Where Temple's bound loses for ¹A₁′, ³E₁′ and ¹E₁′ in two electrons on six charges 5/4 (centred pentagon, R = 1.5 bohr)

Two electrons move in the continuum around fixed point charges: X(2), X(3), X(4), X(5) and X(6) go round a regular pentagon, at a distance R from X(1) at its centre, where R = 1.5. In atomic units Ĥ = h₁ + h₂ + 1/r₁₂, with h = −∇²/2 − (5/4)/r_X(1) − (5/4)/r_X(2) − (5/4)/r_X(3) − (5/4)/r_X(4) − (5/4)/r_X(5) − (5/4)/r_X(6). Energies omit the Coulomb energy among the centres, 5·(25/16)/1.5 + 5·(25/16)/1.7633 + 5·(25/16)/2.8532 ≈ 12.377. The point group is D5h, with X(1) at (0, 0, 0) and X(2) at (1.50, 0, 0) and the others placed by symmetry. In each of the sectors ¹A₁′ (totally symmetric), ³E₁′ (transforming like x) and ¹E₁′, the levels are E₀ ≤ E₁ ≤ …, with each multiplet counted once. How is a trial function's residual spread over kinetic energy, and what does weighting it gain?

Bounds are rounded outwards (lower ones and ρ down, upper ones up), and gaps and percentages come from the printed numbers. Gaps, w and w·m are rounded up, and shares of ‖r‖² down.

Certified lower bounds on the levels of h include −4.915 (1a₁′), −3.901 (1e₁′), −3.121 (2a₁′) and −2.065 (2e₁′). Their sums bound the levels of Ĥ, as the repulsion is positive. Bazley's projection, 1/r₁₂ ≥ (Q r₁₂ Q)⁻¹ with Q spanned by the pairs of 30 orbitals, restores part of it:

sector | some low configurations without repulsion | Bazley's E₀ ≥ | Bazley's E₁ ≥
¹A₁′ | (1a₁′)² −9.830, 1a₁′ 2a₁′ −8.036, (1e₁′)² −7.802 | −9.036 | −7.387
³E₁′ | 1a₁′ 1e₁′ −8.816, 1e₁′ 2a₁′ −7.022, 1a₁′ 2e₁′ −6.980 | −8.286 | −6.589
¹E₁′ | 1a₁′ 1e₁′ −8.816, 1e₁′ 2a₁′ −7.022, 1a₁′ 2e₁′ −6.980 | −8.086 | −6.599

For a normalized ψ of K symmetrized correlated Gaussians, λ = ⟨Ĥ⟩ is an upper bound and r = (Ĥ − λ)ψ is the residual. If λ < ρ ≤ E₁, then (Ĥ − E₀)(Ĥ − ρ) ≥ 0, which gives Temple's E₀ ≥ λ − ‖r‖²/(ρ − λ). Even with half its kinetic energy, h is certified to stay above −6. So with T the electrons' kinetic energy and any s > 0, Ĥ + c ≥ (T + s)/2 for c = 12 + s/2. Dividing the product by Ĥ + c discounts the residual's short wavelengths, and gives the weighted bound E₀ ≥ λ − μ(ρ + c)/(ρ − λ) for a certified μ ≥ 2⟨r|(T + s)⁻¹|r⟩. Both norms are rounded up far enough to cover the rounding of λ.

Both norms come from m(t) = ⟨r|exp(−tT)|r⟩, in which kinetic energies above about 1/t are damped: ‖r‖² = m(0), and μ must be at least 2∫exp(−st)m(t)dt over t > 0. That integrand is convex, so trapezoids overestimate it, and any μ ≥ Σ w·m will do. The weight w is exp(−st) times the lengths of the intervals beside t, with 2/s for the unbounded one. Each sector's first table has m for several bases, and that sum for the largest, all rounded up. Its second compares some smaller bases' gaps with their error, estimated by the height δ of their λ above the best one.

¹A₁′ has ρ = −7.387, s = 2 and c = 13:

t | m, K = 8 | m, K = 32 | m, K = 128 | w | w·m
0 | 1.02 | 0.245 | 0.0388 | 2.00×10⁻⁵ | 7.76×10⁻⁷
2×10⁻⁵ | not computed | not computed | 0.00271 | 0.000100 | 2.71×10⁻⁷
0.0001 | not computed | 0.0636 | 0.000900 | 0.000480 | 4.32×10⁻⁷
0.0005 | not computed | 0.0231 | 0.000269 | 0.00190 | 5.12×10⁻⁷
0.002 | 0.288 | 0.0114 | 9.86×10⁻⁵ | 0.00947 | 9.34×10⁻⁷
0.01 | 0.0891 | 0.00330 | 2.88×10⁻⁵ | 0.0471 | 1.36×10⁻⁶
0.05 | 0.0239 | 0.000595 | 5.58×10⁻⁶ | 0.172 | 9.60×10⁻⁷
0.2 | 0.00377 | 8.93×10⁻⁵ | 6.30×10⁻⁷ | 0.637 | 4.02×10⁻⁷
1 | 0.000160 | 6.56×10⁻⁶ | 3.59×10⁻⁸ | 0.244 | 8.76×10⁻⁹

The sum is at most 5.66×10⁻⁶. With μ = 5.66×10⁻⁶ and λ = −8.9994724 the gap is 5.66×10⁻⁶·5.613/1.6124724 ≤ 0.0000198, against Temple's 0.0388/1.6124724 ≤ 0.0241. So E₀ ∈ [−8.9994922, −8.9994724].

K | λ | δ | ‖r‖² | μ | Temple gap/δ | weighted gap/δ
2 | −8.917 | 0.0825 | 2.50 | 0.181 | 20 | 8.0
4 | −8.975 | 0.0245 | 1.71 | 0.0563 | 44 | 8.1
8 | −8.9928 | 0.00667 | 1.02 | 0.0157 | 95 | 8.2
16 | −8.9981 | 0.00137 | 0.556 | 0.00324 | 252 | 8.2
32 | −8.99927 | 0.000202 | 0.245 | 0.000525 | 752 | 9.0

³E₁′ has ρ = −6.589, s = 2 and c = 13:

t | m, K = 8 | m, K = 32 | m, K = 128 | w | w·m
0 | 0.978 | 0.282 | 0.0480 | 2.00×10⁻⁵ | 9.60×10⁻⁷
2×10⁻⁵ | not computed | not computed | 0.00528 | 0.000100 | 5.28×10⁻⁷
0.0001 | not computed | not computed | 0.00201 | 0.000480 | 9.65×10⁻⁷
0.0005 | not computed | 0.0344 | 0.000617 | 0.00190 | 1.18×10⁻⁶
0.002 | 0.304 | 0.0159 | 0.000255 | 0.00947 | 2.42×10⁻⁶
0.01 | 0.121 | 0.00539 | 8.54×10⁻⁵ | 0.0471 | 4.03×10⁻⁶
0.05 | 0.0390 | 0.00136 | 1.95×10⁻⁵ | 0.172 | 3.36×10⁻⁶
0.2 | 0.00765 | 0.000232 | 2.54×10⁻⁶ | 0.637 | 1.62×10⁻⁶
1 | 0.000451 | 1.46×10⁻⁵ | 8.06×10⁻⁸ | 0.244 | 1.97×10⁻⁸

The sum is at most 1.51×10⁻⁵. With μ = 1.51×10⁻⁵ and λ = −8.2759177 the gap is 1.51×10⁻⁵·6.411/1.6869177 ≤ 0.0000574, against Temple's 0.0480/1.6869177 ≤ 0.0285. So E₀ ∈ [−8.2759751, −8.2759177].

K | λ | δ | ‖r‖² | μ | Temple gap/δ | weighted gap/δ
2 | −8.173 | 0.103 | 2.17 | 0.183 | 13 | 7.2
4 | −8.240 | 0.0359 | 1.76 | 0.0725 | 30 | 7.8
8 | −8.2655 | 0.0104 | 0.978 | 0.0224 | 56 | 8.2
16 | −8.2736 | 0.00232 | 0.618 | 0.00540 | 158 | 8.9
32 | −8.27554 | 0.000378 | 0.282 | 0.00100 | 442 | 10

¹E₁′ has ρ = −6.599, s = 2 and c = 13:

t | m, K = 8 | m, K = 32 | m, K = 128 | w | w·m
0 | 1.21 | 0.348 | 0.0735 | 2.00×10⁻⁵ | 1.47×10⁻⁶
2×10⁻⁵ | not computed | not computed | 0.0110 | 0.000100 | 1.10×10⁻⁶
0.0001 | not computed | not computed | 0.00371 | 0.000480 | 1.79×10⁻⁶
0.0005 | not computed | 0.0510 | 0.00121 | 0.00190 | 2.30×10⁻⁶
0.002 | 0.432 | 0.0229 | 0.000460 | 0.00947 | 4.36×10⁻⁶
0.01 | 0.163 | 0.00858 | 0.000141 | 0.0471 | 6.65×10⁻⁶
0.05 | 0.0521 | 0.00241 | 3.21×10⁻⁵ | 0.172 | 5.53×10⁻⁶
0.2 | 0.00994 | 0.000366 | 4.15×10⁻⁶ | 0.637 | 2.65×10⁻⁶
1 | 0.000425 | 1.63×10⁻⁵ | 1.62×10⁻⁷ | 0.244 | 3.96×10⁻⁸

The sum is at most 2.59×10⁻⁵. With μ = 2.60×10⁻⁵ and λ = −8.048526 the gap is 2.60×10⁻⁵·6.401/1.449526 ≤ 0.000115, against Temple's 0.0735/1.449526 ≤ 0.0508. So E₀ ∈ [−8.048641, −8.048526].

K | λ | δ | ‖r‖² | μ | Temple gap/δ | weighted gap/δ
2 | −7.931 | 0.118 | 2.39 | 0.210 | 15 | 8.6
4 | −8.009 | 0.0395 | 1.93 | 0.0818 | 35 | 9.4
8 | −8.033 | 0.0155 | 1.21 | 0.0298 | 54 | 8.6
16 | −8.0448 | 0.00373 | 0.742 | 0.00829 | 138 | 9.8
32 | −8.04792 | 0.000606 | 0.348 | 0.00155 | 396 | 11

At most 2.72 m(t) of ‖r‖² can lie at kinetic energies T < 1/t, so the rest lies higher. That share is shown for the largest basis, using a lower bound on its ‖r‖². The table also gives the factors by which the error and the two norms fall as K grows, and the enclosure's width relative to the ionization energy (the ion's ground energy, from a separate trial function, less this level's upper bound: −4.914 + 8.999 = 4.085 for ¹A₁′, −4.914 + 8.275 = 3.361 for ³E₁′, −4.914 + 8.048 = 3.134 for ¹E₁′).

sector | share of ‖r‖² | K | δ falls by | μ by | ‖r‖² by | width | seconds for the largest basis
¹A₁′ | 1 − 2.72·0.00271/0.0387 ≥ 80% at T > 50000 | 8 → 32 | 33 | 30 | 4.2 | 0.00048% | 85
³E₁′ | 1 − 2.72·0.00528/0.0479 ≥ 70% at T > 50000 | 8 → 32 | 28 | 22 | 3.5 | 0.0017% | 80
¹E₁′ | 1 − 2.72·0.00371/0.0734 ≥ 86% at T > 10000 | 8 → 32 | 26 | 19 | 3.5 | 0.0037% | 86